Twelve electrons in a two-dimensional parabolic dot

N = 12 electrons have H = Σ½(pᵢ² + rᵢ²) + ΣV(rᵢⱼ) on ℝ², in oscillator units, with V = 2/r for each of 66 pair distances r. The ratio of the oscillator length to the effective Bohr radius is thus 2. E is the ground-state energy.

Bounds are rounded outwards (lower ones down, upper ones up). Gaps come from the printed numbers.

Filling shells gives 2 × 1 + 4 × 2 + 6 × 3 = 28 for V = 0, of which 27 is internal. Keeping fractions x of the internal kinetic energy and y of the trap leaves 27√(xy).

Tangent: convexity in r² gives 1/r ≥ 3/(2 × 3.15) − r²/(2 × 3.15³). Over 66 pairs that uses 12 × 2/3.15³ = 0.76786 of the trap, so E ≥ 1 + 27√0.23214 + 198/3.15, at least 76.86.

Pairs: give them 0.6 of the kinetic energy and 0.91 of the trap, as 1.2p²/12 + 0.91r²/24 + 2/r each. Its levels are certified to be at least 1.1138 if even and 1.1256 if odd, and the Young diagram [2⁶] allows the most even pairs, (66 − 24)/2 = 21. So E ≥ 1 + 27√(0.4 × 0.09) + 21 × 1.1138 + 45 × 1.1256 ≥ 80.16. Giving them everything, as Hall and Post do, yields 80.03.

Onsager: centre a countercharge 12 on the centre of mass, ρ = 0, with surface density ∝ √(4.2² − ρ²). In the plane its potential is at least 9π(1 − ρ²/35.28)/4.2, and its self-energy is 43.2π/4.2. Spreading each electron on a sphere of radius 4.2/√36 costs at most √36/4.2. As field energy is positive, ΣV + 0.76326 × ½Σρᵢ² ≥ 2 × (48.470 − 17.143) up to rounding, so E ≥ 1 + 27√0.23674 + 62.654, at least 76.79.

From above, take the closed-shell determinant at internal frequency Ω. By relative quanta q, with 1/r in units of √(πΩ/2):
q | pairs | ⟨1/r⟩ | product
0 | 87/8 | 1 | 10.875
1 | 63/2 | 1/2 | 15.750
2 | 33/4 | 1/2 | 4.125
3 | 27/2 | 3/8 | 5.063
4 | 15/8 | 3/8 | 0.703
The sum is 36.516, so the energy is 1 + 13.5(Ω + 1/Ω) + 91.532√Ω, and Ω = 0.4 gives E ≤ 98.04.

Relative to the shift 98.04 − 28, the gaps are 30% for the tangent, 26% for pairs and 30% for Onsager, so 80.16 ≤ E ≤ 98.04.

For other N:
N | free | tangent point | tangent bound | radius | Onsager | Ω | upper
6 | 10 | 2.55 | 23.37 | 3.55 | 20.79 | 0.44 | 29.42
11 | 25 | 3.1 | 66.49 | 4.1 | 65.56 | 0.41 | 84.60
13 | 32 | 3.25 | 88.26 | 4.3 | 89.21 | 0.39 | 112.79
24 | 80 | 3.9 | 247.81 | 5.15 | 270.91 | 0.35 | 321.48